Spin conditions in density-matrix bounds: LiC, (5e, 8o)

The bond length is set to 1.87 Å. H is the Coulomb Hamiltonian of 5 electrons in the 8 natural orbitals of a CASSCF/6-31G solution, averaged equally over ⁴A₂ and ²B₂, with 2 inner orbitals (2 a₁) kept full. This finite model is defined by its integrals in double precision, and its lower bounds say nothing about the continuum.

Orbitals (C2v labels; main atomic weights; outer means beyond the valence shells):
1 (a₁): σ on C; C 2s 87%, Li 2s 8%
2 (a₁): C 2pσ
3 (b₂), 4 (b₁): C 2pπ
5 (a₁): partly outer σ
6 (b₂): partly outer C pπ
7 (a₁): partly outer C sσ
8 (b₁): Li 2pπ

The determinant Φ with occupations |21110000⟩ and unpaired spins up lies at −45.1707 hartree. E is H's lowest quartet eigenvalue, in millihartree (mEh) from there, and −E will be called the correlation energy. How much does each way of imposing the spin tighten the lower bound, and can the bounds order the quartet and the doublet of this H?

Energy bounds are rounded outwards (lower ones down, upper ones up). The gaps and percentages that follow come from the printed numbers.

⟨H⟩ is linear in the one- and two-electron density matrices (the moments), so its minimum under conditions that every state obeys is a lower bound, here certified in interval arithmetic. The minimizing moments are called the optimum. With annihilators a, occupations n = a†a and their total N, ⟨B†B⟩ ≥ 0 for any linear combination B of monomials aa (D), a†a† (Q) or a†a (G). For aaa (T1) or a†aa (T2), the three-electron terms cancel in ⟨B†B + BB†⟩ ≥ 0. T2′ is ⟨B†B + CC†⟩ ≥ 0, where C is of type a†aa and B adds single annihilators to it.

Full CI (144 ⁴A₂ functions) gives a state Ψ with the leading weights |21110000⟩ 0.968, |21000101⟩ 0.0036, |20101001⟩ 0.0025, |20011100⟩ 0.0024, |11010110⟩ 0.0021, |11100011⟩ 0.0020 and occupations 1.973, 0.990, 0.990, 0.990, 0.019, 0.013, 0.011, 0.014. Ψ proves E ≤ −44.981 and is numerically exact, so a lower bound's gap to that is its own slack. The lowest doublet (²B₂, led by |22100000⟩ 0.839, |20120000⟩ 0.120) is at most 19.547 and the lowest sextet (⁶B₂, led by |11110001⟩ 0.973, |10111001⟩ 0.0090) is at most 478.4.

With only ⟨X(N − 5)⟩ = 0, for X = 1 or a†a, every spin is admitted. ⟨X(S_z − 3/2)⟩ = 0 admits every S ≥ 3/2. ⟨S²⟩ = 15/4 on spin-averaged moments admits mixtures, such as 5/8 doublet and 3/8 sextet (5/8×3/4 + 3/8×35/4 = 15/4). Those trial states give 5/8×19.547 + 3/8×478.4 ≈ 191.6, which is above E, so this mixture does no harm. One can also fix ⟨S²⟩ together with any S_z of the quartet. In the top component, S_z = 3/2, which is Ψ's and has 4 ↑ and 1 ↓ electrons, ⟨S₋S₊⟩ = 15/4 − 3/2×5/2 = 0, so ⟨XS₊⟩ = 0 as well.

Lower bounds on E, with gaps over the correlation energy (– was not run):
imposed | moments | DQG | DQG+T1 | DQG+T1+T2′ | seconds | ⟨S²⟩ at DQG
no spin | 352 | −61.07 (36%) | −58.36 (30%) | −45.950 (2.2%) | 0.2/0.3/2.2 | 3.70
S², averaged | 352 | −60.59 (35%) | −56.58 (26%) | −45.909 (2.1%) | 0.2/0.3/3.1 | 3.75
S_z = 3/2 alone | 876 | −46.368 (3.1%) | −45.463 (1.1%) | – | 1.3/1.6 | 3.76
S², S_z = 1/2 | 876 | −58.36 (30%) | −53.98 (20%) | – | 0.7/1.4 | 3.75
S², S_z = 3/2, S₊ | 876 | −46.233 (2.8%) | −45.461 (1.1%) | −45.009 (0.062%) | 0.8/1.6/11 | 3.75

The top component closes 92% of the averaged DQG gap.

Even in the top component, the DQG optimum violates T1, for example on orbitals 1 [σ on C], 2 [C 2pσ], 4 [C 2pπ], 5 [partly outer σ], 7 [partly outer C sσ] and 8 [Li 2pπ]. Take B₁ = a₈↑a₇↑a₅↑, B₂ = a₅↑a₄↑a₁↑ and B₃ = a₇↑a₄↑a₂↑ (braces are anticommutators).
rounded mean of | Ψ | DQG
{B₁†, B₁} = n₅↑n₇↑n₈↑ + (1−n₅↑)(1−n₇↑)(1−n₈↑) = 1 − n₅↑ − n₇↑ − n₈↑ + n₅↑n₇↑ + n₅↑n₈↑ + n₇↑n₈↑ | 0.9734 | 0.9753
{B₂†, B₂} = n₁↑n₄↑n₅↑ + (1−n₁↑)(1−n₄↑)(1−n₅↑) | 0.0063 | 0.0064
{B₃†, B₃} = n₂↑n₄↑n₇↑ + (1−n₂↑)(1−n₄↑)(1−n₇↑) | 0.0046 | 0.0037
{B₁†, B₂} = [n₅↑ + (1−n₅↑)]a†₇↑a†₈↑a₄↑a₁↑ = a†₇↑a†₈↑a₄↑a₁↑ | −0.0212 | −0.0238
{B₁†, B₃} = −[n₇↑ + (1−n₇↑)]a†₅↑a†₈↑a₄↑a₂↑ = −a†₅↑a†₈↑a₄↑a₂↑ | −0.0496 | −0.0519
{B₂†, B₃} = [n₄↑ + (1−n₄↑)]a†₁↑a†₅↑a₇↑a₂↑ = a†₁↑a†₅↑a₇↑a₂↑ | 0.0039 | 0.0045
For B = B₁ − 8B₂ + 17B₃, the last column gives ⟨B†B + BB†⟩ = 0.9753 + 64×0.0064 + 289×0.0037 + 16×0.0238 − 34×0.0519 − 272×0.0045 = −0.1536, against 0.2980 in Ψ. Alone, this 3×3 block gives E ≥ −46.200, closing 2.6% of the gap.

There too, the DQG optimum violates T2, for example on orbitals 1 [σ on C], 2 [C 2pσ], 5 [partly outer σ] and 7 [partly outer C sσ]. Take B₁ = a†₁↓a₇↑a₂↑, B₂ = a†₁↓a₅↑a₁↑ and B₃ = a†₁↓a₇↑a₁↑.
rounded mean of | Ψ | DQG
{B₁†, B₁} = (1−n₁↓)n₂↑n₇↑ + n₁↓(1−n₂↑)(1−n₇↑) = n₁↓ − n₁↓n₂↑ − n₁↓n₇↑ + n₂↑n₇↑ | 0.00732 | 0.00744
{B₂†, B₂} = n₁↑(1−n₁↓)n₅↑ + (1−n₁↑)n₁↓(1−n₅↑) | 0.00432 | 0.00290
{B₃†, B₃} = n₁↑(1−n₁↓)n₇↑ + (1−n₁↑)n₁↓(1−n₇↑) | 0.00288 | 0.00173
{B₁†, B₂} = [(1−n₁↓) + n₁↓]a†₂↑a†₇↑a₅↑a₁↑ = a†₂↑a†₇↑a₅↑a₁↑ | 0.00386 | 0.00450
{B₁†, B₃} = [(1−n₁↓)n₇↑ − n₁↓(1−n₇↑)]a†₂↑a₁↑ = −(n₁↓ − n₇↑)a†₂↑a₁↑ | 0.00288 | 0.00315
{B₂†, B₃} = [n₁↑(1−n₁↓) − (1−n₁↑)n₁↓]a†₅↑a₇↑ = (n₁↑ − n₁↓)a†₅↑a₇↑ | 0.00087 | 0.00082
For B = B₁ − B₂ − B₃, the last column gives ⟨B†B + BB†⟩ = 0.00744 + 0.00290 + 0.00173 − 2×0.00450 − 2×0.00315 + 2×0.00082 = −0.00159, against 0.00278 in Ψ. Alone, this 3×3 block gives E ≥ −46.213, closing 1.6% of the gap.

With averaged moments, the DQG optimum violates T1, for example on orbitals 1 [σ on C], 4 [C 2pπ], 5 [partly outer σ] and 7 [partly outer C sσ]. Take B₁ = a₇↑a₄↑a₁↓, B₂ = a₅↑a₄↑a₁↓, B₃ = a₇↑a₄↓a₁↑ and B₄ = a₅↑a₄↓a₁↑, with {B₁†, B₄} = {B₂†, B₃} = 0.
rounded mean of | averaged Ψ | DQG
{B₁†, B₁} = n₁↓n₄↑n₇↑ + (1−n₁↓)(1−n₄↑)(1−n₇↑) = 1 − n₁↓ − n₄↑ − n₇↑ + n₁↓n₄↑ + n₁↓n₇↑ + n₄↑n₇↑ | 0.0073 | 0.0083
{B₂†, B₂} = n₁↓n₄↑n₅↑ + (1−n₁↓)(1−n₄↑)(1−n₅↑) | 0.0073 | 0.0069
{B₃†, B₃} = n₁↑n₄↓n₇↑ + (1−n₁↑)(1−n₄↓)(1−n₇↑) | 0.0053 | 0.0067
{B₄†, B₄} = n₁↑n₄↓n₅↑ + (1−n₁↑)(1−n₄↓)(1−n₅↑) | 0.0052 | 0.0042
{B₁†, B₂} = [n₁↓n₄↑ − (1−n₁↓)(1−n₄↑)]a†₇↑a₅↑ = −(1 − n₁↓ − n₄↑)a†₇↑a₅↑ | 0.0006 | 0.0018
{B₁†, B₃} = [n₇↑ + (1−n₇↑)]a†₁↓a†₄↑a₄↓a₁↑ = a†₁↓a†₄↑a₄↓a₁↑ | 0.0007 | 0.0047
{B₂†, B₄} = [n₅↑ + (1−n₅↑)]a†₁↓a†₄↑a₄↓a₁↑ = a†₁↓a†₄↑a₄↓a₁↑ | 0.0007 | 0.0047
{B₃†, B₄} = [n₁↑n₄↓ − (1−n₁↑)(1−n₄↓)]a†₇↑a₅↑ = −(1 − n₁↑ − n₄↓)a†₇↑a₅↑ | 0.0021 | 0.0031
For B = B₁ − B₂ − B₃ + 2B₄, the last column gives ⟨B†B + BB†⟩ = 0.0083 + 0.0069 + 0.0067 + 4×0.0042 − 2×0.0018 − 2×0.0047 − 4×0.0047 − 4×0.0031 = −0.0055, against 0.0269 in the averaged Ψ.

The doublet is bounded with averaged moments and ⟨S²⟩ = 3/4. With the top component's bounds and the two trial energies, that encloses its height above the quartet.
conditions | doublet ≥ | at least | at most
DQG | −3.2 | −3.2 − (−44.981) = 41.781 | 19.547 − (−46.233) = 65.780
DQG+T1 | 0.17 | 0.17 − (−44.981) = 45.151 | 19.547 − (−45.461) = 65.008
DQG+T1+T2′ | 16.21 | 16.21 − (−44.981) = 61.191 | 19.547 − (−45.009) = 64.556
DQG proves that the quartet is the lower of the two in these orbitals, and the last rung pins the splitting to a width of 3.365, or 5.2% of the trial energies' difference.